¹⁹F in the d5/2–s1/2 shell model with a Gaussian force, spin 1/2

¹⁹F is modelled as one proton and two neutrons outside an inert ¹⁶O core, in the finite basis of the orbits 0d5/2 and 1s1/2 at ε = 0 and 0.9 MeV. They interact only through the force v exp(−r₁₂²/(0.8 b)²), for oscillator orbitals of length b, with v = −40, −40, 8 and 8 MeV in triplet-even, singlet-even, triplet-odd and singlet-odd states. Bound E, the lowest of the 5 levels with spin I = 1/2.

Bounds are rounded outwards (lower ones down, upper ones up). Gaps come from the printed numbers.

Diagonal elements of the interaction V, in MeV:
d5/2–d5/2, J = 0…5: −2.22, −1.17, −0.57, −0.91, −0.28, −1.87
d5/2–s1/2, J = 2, 3: −0.59, −1.74 (T = 0) and −0.97, 0.17 (T = 1)
s1/2–s1/2, J = 0, 1: −2.06, −2.06
Between J = 0 pairs in d5/2, s1/2, V ≈ [−2.22, −0.76; −0.76, −2.06].

Average over all determinants of protons (d5/2)¹, neutrons (d5/2)². Pair counts times means of the unrounded V, isospin 0 then 1, are (7/6)·(−1.448) + (11/6)·(−0.504) for d5/2–d5/2. With Σε = 0, this centroid, taken without regard to spin, is −2.61.

H is the sum over 3 pairs of V + (ε₁ + ε₂)/2, whose lowest eigenvalues, with their (J, T), are at least −2.615 (0, 1), −1.877 (3, 0), −1.867 (5, 0) and −1.679 (1, 0). So E ≥ 3·(−2.615) ≥ −7.85.

Minimizing ⟨H⟩ over two-body density matrices that obey necessary conditions gives a lower bound. Coupled to good angular momentum, the matrix has 16 entries, with ⟨I²⟩ = 3/4 and ⟨T²⟩ ≥ 3/4. D, Q and G require ⟨O†O⟩ ≥ 0 for O = aa, a†a† and a†a, and T1 and T2 require ⟨O†O + OO†⟩ ≥ 0 for a†a†a† and a†a†a, in blocks labelled by the rank and isospin of O. Where a row's optimum clearly violates a block not yet imposed, one is named.
conditions | blocks, largest size | E ≥ | gap | violated eigenvalue | time
D | 8, 2 | −7.28 | 79% | G(1, 0): −0.14 | 10 ms
DQ | 16, 2 | −7.28 | 79% | G(1, 0): −0.14 | 20 ms
DG | 20, 3 | −6.60 | 53% | T2(5/2, 1/2): −0.022 | 30 ms
DQG | 28, 3 | −6.60 | 53% | T2(5/2, 1/2): −0.022 | 30 ms
+T1 | 40, 6 | −6.60 | 53% | T2(5/2, 1/2): −0.022 | 50 ms
+T2 | 55, 18 | −6.45 | 47% | – | 0.1 s
From above, diagonalization (34 states, 20 ms) gives −5.22. So −6.45 ≤ E ≤ −5.22 MeV, with the lower bound from the +T2 row, whose own certificate isn't printed. Gaps to that upper bound are shares of 2.61 MeV, the trial state's gain below the centroid.

In the trial state, the DQG certificate's squares make up its gap of 1.38 MeV (G 81%, D 19%). Of its 12 G blocks, these matter most. Listed, from unrounded values, are the lowest eigenvalue at the DQ optimum, the MeV lost if the block is dropped, its squares' value in the trial state, and the main transitions in its leading square.
block | eigenvalue | loss | value | transitions
(2, 0) | −0.11 | 0.052 | 0.36 | 58% s1/2→d5/2, 42% d5/2→s1/2
(1, 0) | −0.14 | 0.035 | 0.18 | 92% d5/2→d5/2, 8% s1/2→s1/2
(3, 0) | −0.11 | 0.022 | 0.45 | 69% d5/2→d5/2, 19% s1/2→d5/2, 12% d5/2→s1/2
(5, 0) | −0.08 | 0.019 | 0.13 | 100% d5/2→d5/2

The orbits' occupations (uncertified), and the number of pairs in the fullest J = 0 isotriplet:
optimum | d5/2 | s1/2 | pairs
DQ | 2.43 | 0.57 | 2.25
DQG | 2.44 | 0.56 | 1.58
+T1 | 2.44 | 0.56 | 1.58
+T2 | 2.41 | 0.59 | 1.51
diagonalization | 1.66 | 1.34 | 0.83

The lowest level of each of these spins, with the same H, has these two lower bounds and upper bound:
I | DQG | +T2 | E ≤
1/2 | −6.60 | −6.45 | −5.22
3/2 | −6.68 | −6.47 | −3.34
5/2 | −6.72 | −6.43 | −5.59
7/2 | −6.64 | −6.01 | −3.30
9/2 | −5.89 | −5.38 | −4.04
11/2 | −4.68 | −4.55 | −2.70
13/2 | −3.22 | −3.22 | −3.21
These figures can't order I = 1/2, 3/2 or 7/2 against I = 5/2. Above the I = 5/2 level, I = 9/2 lies at 0.21 to 2.39, I = 13/2 lies at 2.37 to 3.22 and I = 11/2 lies at 1.04 to 3.73 MeV.